18 spin-polarized fermions on Haldane's sphere at 2l = 30 with dipolar repulsion

N = 18 spin-polarized fermions share the 31 orbitals of one Landau level on a sphere, a finite shell with l = 15. That is one flux quantum below the value 2l = (5/3) N + 1 of Jain's ν = 3/5 state. With n_m the number of pairs of angular momentum 2l − m (m odd), and Haldane's pseudopotentials V_m as coefficients,
H = 2.4006 n₁ + 0.3158 n₃ + 0.1457 n₅ + 0.0907 n₇ + 0.065 n₉ + 0.0506 n₁₁ + 0.0417 n₁₃ + 0.0357 n₁₅ + 0.0315 n₁₇ + 0.0286 n₁₉ + 0.0264 n₂₁ + 0.0249 n₂₃ + 0.0238 n₂₅ + 0.0231 n₂₇ + 0.0227 n₂₉.
These are the rounded values for 10/r³ in the n = 0 Landau level, with r the chord in magnetic lengths ℓ and radius √15. There is no neutralizing background. Bound the ground-state energy E.

Bounds are rounded outwards (lower ones down, upper ones up), and the certificate's constant down. Gaps come from the printed numbers.

The 15 numbers n_m ≥ 0 sum to 153. Spread evenly over the pair states they give 59.52, the mean energy of all 2.1×10⁸ states. The occupations 0111110000011111111000000111110 of the L_z orbitals give E ≤ 48.99. An unrestricted determinant (0.4 s) gives E ≤ 47.18. Gaps to the best upper bound are given as shares of the 12.34 gained below that mean.

Minimizing ⟨H⟩ over mean n_m, under conditions that every state obeys, bounds E from below. The rank-k density multipole has the square G_k = 18 + 2 Σ R_k(m) n_m ≥ 0, where the 6j symbol in R_k(m) = 31(−1)^m{15 15 30−m; 15 15 k} makes it a polynomial in x = (30 − m)(31 − m)/480 − 1: R₁ = x, R₂ = (480 x² + x − 160)/319. The 13 holes form h_m = n_m − (5/31) w_m ≥ 0 pairs in a channel of w_m states, so n₁ ≥ 295/31, n₃ ≥ 275/31, n₅ ≥ 255/31 and so on.
With G₁ alone, the minimum 9.66 has n₉ ≈ 133.90 and n₁₁ = 783/41, where R₁ ≈ −0.038, −0.208 and G₁ = 0. Dually, with rounded multipliers, every V_m ≥ 0.0681 + 0.0843 R₁, and Σ R_k n_m ≥ −9, so E ≥ 153·0.0681 − 9·0.0843 ≥ 9.66.
With G₁ and G₂ alone, the minimum 14.24 has n₅ ≈ 52.86, n₇ ≈ 62.83 and n₂₉ ≈ 37.30, where R₂ ≈ −0.312, −0.467, 0.988 and G₁ = G₂ = 0. Dually, again with rounded multipliers, every V_m ≥ 0.1103 + 0.1906 R₁ + 0.1034 R₂, so E ≥ 153·0.1103 − 9·0.2940 ≥ 14.22.
With G₁, …, G₃ alone, the minimum 19.73 has n₃ ≈ 33.53, n₅ ≈ 47.20, n₁₇ ≈ 71.01 and n₁₉ ≈ 1.26, where R₃ ≈ −0.388, −0.426, 0.337, 0.139 and G₁ = G₂ = G₃ = 0.
With G₁, …, G₄ alone, the minimum 21.86 has n₃ ≈ 54.70, n₅ ≈ 7.66, n₁₁ ≈ 0.648, n₁₃ ≈ 73.56 and n₂₉ ≈ 16.43, where R₄ ≈ −0.403, −0.042, 0.230, −0.034, 0.958 and G₁ = G₂ = G₃ = G₄ = 0.
Each row gives the bound, and the multipole that its minimum violates most, both from unrounded n_m.
conditions | E ≥ | gap | worst multipole | time
G_k, k ≤ 1 | 9.66 | 304% | G₂ = −132 | <1 ms
G_k, k ≤ 2 | 14.24 | 267% | G₃ = −128 | 1 ms
G_k, k ≤ 3 | 19.73 | 222% | G₄ = −74 | 2 ms
G_k, k ≤ 4 | 21.86 | 205% | G₅ = −70 | 3 ms
G_k, k ≤ 5 | 29.99 | 139% | G₂₂ = −26 | 3 ms
G_k, k ≤ 6 | 31.06 | 131% | G₉ = −27 | 4 ms
G_k, k ≤ 8 | 31.06 | 131% | G₉ = −27 | 6 ms
G_k, k ≤ 10 | 31.19 | 130% | G₁₁ = −28 | 9 ms
G_k, k ≤ 12 | 31.82 | 124% | G₁₃ = −32 | 10 ms
G_k, k ≤ 16 | 34.58 | 102% | G₂₂ = −2.3 | 10 ms
G_k, k ≤ 20 | 34.59 | 102% | G₂₂ = −1.2 | 40 ms
G_k, k ≤ 28 | 34.60 | 102% | all ≥ 0 | 50 ms
all G_k, holes | 38.54 | 70% | all ≥ 0 | 90 ms

A rounded certificate for the full linear program subtracts
0.2037 G₁ + 0.1856 G₂ + 0.1159 G₃ + 0.0483 G₄ + 0.0103 G₅ + 0.0009 G₁₄ + 0.001 G₁₅ + 0.0004 G₂₅ + 0.0002 G₂₆ + 1.6649 h₁ + 0.0059 h₇ + 0.0049 h₉ + 0.0007 h₁₉ + 0.0001 h₂₁
from H, leaving the constant 5.73161 and pair energies ≥ 0.21440. So E ≥ 153·0.21440 + 5.73161 ≥ 38.53. The best trial state's excess of 8.65 over that sits, by unrounded values, in h₁ (82%), G₃ (6%), G₂ (5%) and G₄ (3%), with the other 4% in smaller terms. The unrounded certificate, which isn't printed, proves the stronger 38.54.

For cubic O, O†O + OO† has no three-body part, so it constrains the n_m too. Its positivity for O = a†a†a† (T1: 41 blocks up to 5×5, 0.1 s) gives 38.76 (gap 68%). Adding O = a†a†a (T2: 45 blocks up to 15×15, 0.4 s) gives 41.29 (gap 48%). In all, 41.29 ≤ E ≤ 47.18, with the lower bound from the run with T2, whose own certificate isn't printed.

The mean n_m for m ≤ 19 at each optimum, and the structure factor from all the unrounded n_m (uncertified):
m | x | spread evenly | linear program | + T1, T2 | best trial
1 | 0.81 | 19.41 | 9.52 | 10.76 | 13.77
3 | 0.58 | 18.10 | 24.76 | 26.66 | 21.17
5 | 0.35 | 16.78 | 27.16 | 16.92 | 19.10
7 | 0.15 | 15.46 | 7.58 | 11.89 | 14.02
9 | −0.04 | 14.15 | 6.94 | 13.40 | 12.61
11 | −0.21 | 12.83 | 13.02 | 15.32 | 13.23
13 | −0.36 | 11.52 | 15.72 | 13.21 | 13.19
15 | −0.50 | 10.20 | 19.89 | 10.70 | 11.60
17 | −0.62 | 8.88 | 7.73 | 8.20 | 9.22
19 | −0.73 | 7.57 | 3.71 | 7.00 | 7.06
G_k/18 for k = 1, …, 12, linear program: 0, 0, 0, 0, 0, 2.78, 0.82, 0.38, 0.53, 0.75, 0.39, 0.94.
+ T1, T2: 0.00, 0.04, 0.11, 0.20, 0.37, 1.18, 1.44, 0.88, 0.61, 0.44, 0.32, 0.22.
Best trial: 0.05, 0.13, 0.23, 0.34, 0.47, 1.14, 0.77, 0.60, 0.56, 0.53, 0.47, 0.41.

Adding ⟨H⟩ ≤ 47.18 and extremizing each quantity proves that every ground state has 10.74 ≤ ⟨n₁⟩ ≤ 14.14, 15.56 ≤ ⟨n₃⟩ ≤ 27.54, 3.39 ≤ ⟨G₆⟩ ≤ 35.10 and G₁ ≤ 9.33. As L(L + 1) = 240 G₁, its angular momentum is L ≤ 46, out of a possible 117.